A moment hierarchy for spins 1/2 on a polyhedron of 6 quadrilaterals and 12 pentagons

All 26 sites have spin s = 1/2. H = Σ J Sᵢ·Sⱼ over 42 bonds:
J = 1 on the path 1–2–…–26, 1–10, 1–12, 2–6, 2–9, 3–12, 4–14, 5–16, 7–17, 8–25, 10–24, 11–22, 13–21, 15–18, 15–20, 17–26, 19–23, 19–26
It has 6.7×10⁷ states and 6 site symmetries. Enclose its ground-state energy E₀.

Bounds are rounded outwards (lower ones down, upper ones up). Gaps and percentages come from the printed bounds.

Luttinger–Tisza. As a matrix, J + diag(μ) ⪰ 0 for μ = 3.01 on {1,18}, 3.45 on {2,10,12,15,17,19}, 2.45 on {3,9,11,16,20,26} and 2.23 on {4…8,13,14,21…25}. Then H + ½Σ μSᵢ² is a sum of squares, and E₀ ≥ −½Σ μ s(s+1) = −½(2×3.01×0.75 + 6×3.45×0.75 + 6×2.45×0.75 + 12×2.23×0.75) ≥ −25.568. With s² instead, unentangled states have ⟨H⟩ ≥ −8.523.

Or split H into solvable pieces and their symmetry images, and add up the minima. S(A) sums the spins on the sites A:
  0.5 S₂·S(1,3,6,9) ≥ −0.5×(1/2)×(2 + 1) = −0.75 [6 images]
  0.5 S₁·S(2,10,12) ≥ −0.5×(1/2)×(3/2 + 1) = −0.625; likewise S₁₈·S(15,17,19)
  0.5 S₃·S(2,4,12) ≥ −0.5×(1/2)×(3/2 + 1) = −0.625 [6 images]
  0.5 S₄·S(3,5,14) ≥ −0.5×(1/2)×(3/2 + 1) = −0.625 [6 images]
  0.5 S₆·S(2,5,7) ≥ −0.5×(1/2)×(3/2 + 1) = −0.625 [6 images]
Pairs in several pieces get their full J: 2×0.5 = 1 on 1–2, 2–3, 2–6, 2–9, 3–4, 4–5, 4–14, 6–7 (and pairs equivalent by symmetry). So E₀ ≥ −6×0.75 − 2×0.625 − 6×0.625 − 6×0.625 − 6×0.625 = −17. Luttinger–Tisza's optimum would make 0.5 S₂·S(1,3,6,9) ≈ −1.29, below its minimum.

Singlets on 1–12, 2–9, 3–4, 5–16, 6–7, 8–25, 10–11, 13–14, 15–20, 17–26, 18–19, 21–22, 23–24 give E₀ ≤ −13×0.75 = −9.75.

Matrix-product states of spin 0 keeping 10, 30, 100 and 300 multiplets (12 s) certify E₀ ≤ −13.398, −13.645, −13.686 and −13.688. From below, minimize ⟨H⟩ over moments that obey ⟨O†O⟩ ≥ 0 for O in a growing span of operators, and two commutator conditions that any ground state meets. Quadratics are Sᵢ·Sⱼ, Sᵢ×Sⱼ and the symmetric traceless tensors SᵢᵃSⱼᵇ. Gaps are relative to the best trial energy, −13.688:
  the identity and the 26 spins, which is Luttinger–Tisza with the best μ (61 moments, <0.1 s): E₀ ≥ −25.535, gap 87%
  + quadratics on the 42 bonds (472 moments, 0.3 s): E₀ ≥ −15.181, gap 11%
  + ⟨[H, Sᵢ·Sⱼ×Sₖ]⟩ = 0 on connected sites, where it needs no new moments (472 moments, 0.2 s): no gain at this precision
  + ⟨[O†, [H, O]]⟩ ≥ 0 on bonds (494 moments, 0.3 s): E₀ ≥ −14.887, gap 8.8%
So −0.5726 ≤ E₀/26 ≤ −0.5264. Entanglement gains at least −8.523 + 13.688 = 5.165, and the enclosure's width, 1.199, is 23% of that.

The quadratics gain 10.354 in reaching −15.181. That bound barely changes without Sᵢ·Sⱼ, falls to −17.273 (20% of the gain lost) without Sᵢ×Sⱼ and barely changes without the tensors.

Uncertified mean ⟨Sᵢ·Sⱼ⟩ in the last relaxation (trial state in brackets), for 57 of the 325 pairs:
  distance 1: −0.392 (−0.387) on 6 pairs like 1–2, −0.352 (−0.384) on 6 pairs like 2–3, −0.275 (−0.079) on 6 pairs like 2–6, −0.346 (−0.376) on 6 pairs like 2–9, −0.386 (−0.287) on 6 pairs like 3–4, −0.317 (−0.428) on 3 pairs like 4–5, −0.364 (−0.261) on 6 pairs like 4–14
  distance 2: 0.243 (0.209) on 6 pairs like 1–3
  distance 3: −0.110 (−0.089) on 6 pairs like 1–4
  distance 4: 0.026 (0.057) on 6 pairs like 1–15
The pieces' gap of 24% arises as the trial state's unrounded correlations give 0.5 S₂·S(1,3,6,9) ≈ −0.61 against −0.75, 0.5 S₁·S(2,10,12) ≈ −0.58 against −0.625, 0.5 S₃·S(2,4,12) ≈ −0.52 against −0.625, 0.5 S₄·S(3,5,14) ≈ −0.49 against −0.625 and 0.5 S₆·S(2,5,7) ≈ −0.46 against −0.625.

With ⟨H⟩ at most the trial energy, quadratics and commutators certify that in any ground state ⟨Sᵢ·Sⱼ⟩, averaged over the 6 pairs like 2–6, is in [−0.555, 0.139], which leaves its sign open. Likewise S(S+1) ≤ 28.5, so the total spin is at most 4.